Glauber dynamics of the Ising model with mixed couplings on the breathing kagome lattice

Every site of the breathing kagome lattice (each site has 2 up-triangle bonds and 2 down-triangle bonds) has a spin + or −. A configuration's weight has a factor 5/3 per up-triangle bond with equal spins and 2/5 per down-triangle bond with equal spins. At rate 1 each site is redrawn given the rest. Bound the generator's least nonzero decay rate Δ, for all large periodic systems whose sides are multiples of 6 cells.

All bounds and ranges are rounded outwards (lower limits down, upper ones up). The percentage width comes from the printed bounds.

Dobrushin's bound. A one-site difference between two coupled copies heals at rate 1. It spreads to a neighbour no faster than its influence, the total variation by which it changes that neighbour's law. So Δ ≥ 1 − Σ influence. Throughout, outside neighbours are treated as independent, even if shared or adjacent, which only adds cases. A site's law, as one neighbour (the partner) changes, with one row for each value of its odds:
other neighbours | odds +:− without the partner | P(+) if the partner is +, − | influence (decimals rounded up)
up-triangle bond:
up-triangle +, down-triangle ++ | 4:15 | 4/13, 4/29 | 64/377
up-triangle +, down-triangle +− | 5:3 | 25/34, 1/2 | 4/17
up-triangle +, down-triangle −− | 125:12 | 625/661, 25/29 | 0.0835
up-triangle −, down-triangle ++ | 12:125 | 4/29, 36/661 | 0.0835
up-triangle −, down-triangle +− | 3:5 | 1/2, 9/34 | 4/17
up-triangle −, down-triangle −− | 15:4 | 25/29, 9/13 | 64/377
down-triangle bond:
up-triangle ++, down-triangle + | 10:9 | 4/13, 25/34 | 189/442
up-triangle ++, down-triangle − | 125:18 | 25/34, 625/661 | 0.2103
up-triangle +−, down-triangle + | 2:5 | 4/29, 1/2 | 21/58
up-triangle +−, down-triangle − | 5:2 | 1/2, 25/29 | 21/58
up-triangle −−, down-triangle + | 18:125 | 36/661, 9/34 | 0.2103
up-triangle −−, down-triangle − | 9:10 | 9/34, 9/13 | 189/442
Here 1 − (2·4/17 + 2·189/442) is about −0.33, so it fails.

Pairs. Minus the generator is a sum H of projectors hₓ = 1 − (conditional average over site x), which commute unless adjacent, so H² ≥ H + Σ{h,h′} over bonds. Also {h,h′} ≥ −c(h + h′), with c the two sites' maximal correlation given the rest. The largest distinct values:
bond | their odds without each other | joint weights | c²
up-triangle | 5:3, 5:3 | [[25,9], [9,9]] | 144²/(34·18·34·18) = 16/289
down-triangle | 10:9, 10:9 | [[100,225], [225,81]] | 42525²/(325·306·325·306) = 35721/195364
So the largest c on each bond equals the largest influence, and this gains nothing on Dobrushin.

Clusters. A semidefinite program shares the products in H² among the bonds and the connected sets of k sites, so that each set's Σb{h,h′} + Σah is ≥ 0 for every boundary. Then Δ ≥ 1 − Σa, summed over the sets that contain a site.
k | shapes | boundary cases | Δ ≥ (each a constant) | Δ ≥ (each a depends on the neighbours) | unknowns in the latter | seconds
2 | 2 | 42 | fails (≈ −0.33) | fails (≈ −0.14) | 24 | 0.04
3 | 3 | 206 | 0.160 | 0.221 | 87 | 0.4
4 | 4 | 786 | 0.193 | 0.234 | 168 | 9
Without the positive products of non-neighbours, k = 4 gives 0.225.

Upper bound. Δ ≤ ⟨H²⟩/⟨H⟩ for any test function. Take Σεₓuₓ, with u = 1, −1 on +, − and ε having phases in multiples of π/3 whose differences have mean cosine 1 on up-triangle bonds and −1/2 on down-triangle bonds (averaging over the pattern's symmetric images gives every such bond that mean). With dₓ = hₓuₓ, the ratio is 1 + 2Σ_bonds Re(ε*ε′)⟨dd′⟩/Σ_sites |ε|²⟨d²⟩. Each average lies between its extremes over all boundary conditions of a surrounding patch:
patch | ⟨d²⟩ | ⟨dd′⟩ up-triangle | ⟨dd′⟩ down-triangle | Δ ≤
7 sites (0.02 s) | 0.569 to 0.76 | −0.152 to −0.096 | 0.185 to 0.262 | 0.504
10 sites (0.02 s) | 0.613 to 0.746 | −0.152 to −0.108 | 0.191 to 0.255 | 0.455
14 sites (0.05 s) | 0.644 to 0.734 | −0.149 to −0.117 | 0.204 to 0.242 | 0.404
20 sites (0.8 s) | 0.672 to 0.72 | −0.144 to −0.126 | 0.215 to 0.232 | 0.352
Per cell, the last is 1 + (−6·0.126 − 3·0.215)/(3·0.72). So 0.234 ≤ Δ ≤ 0.352, a width of 34% of the upper bound.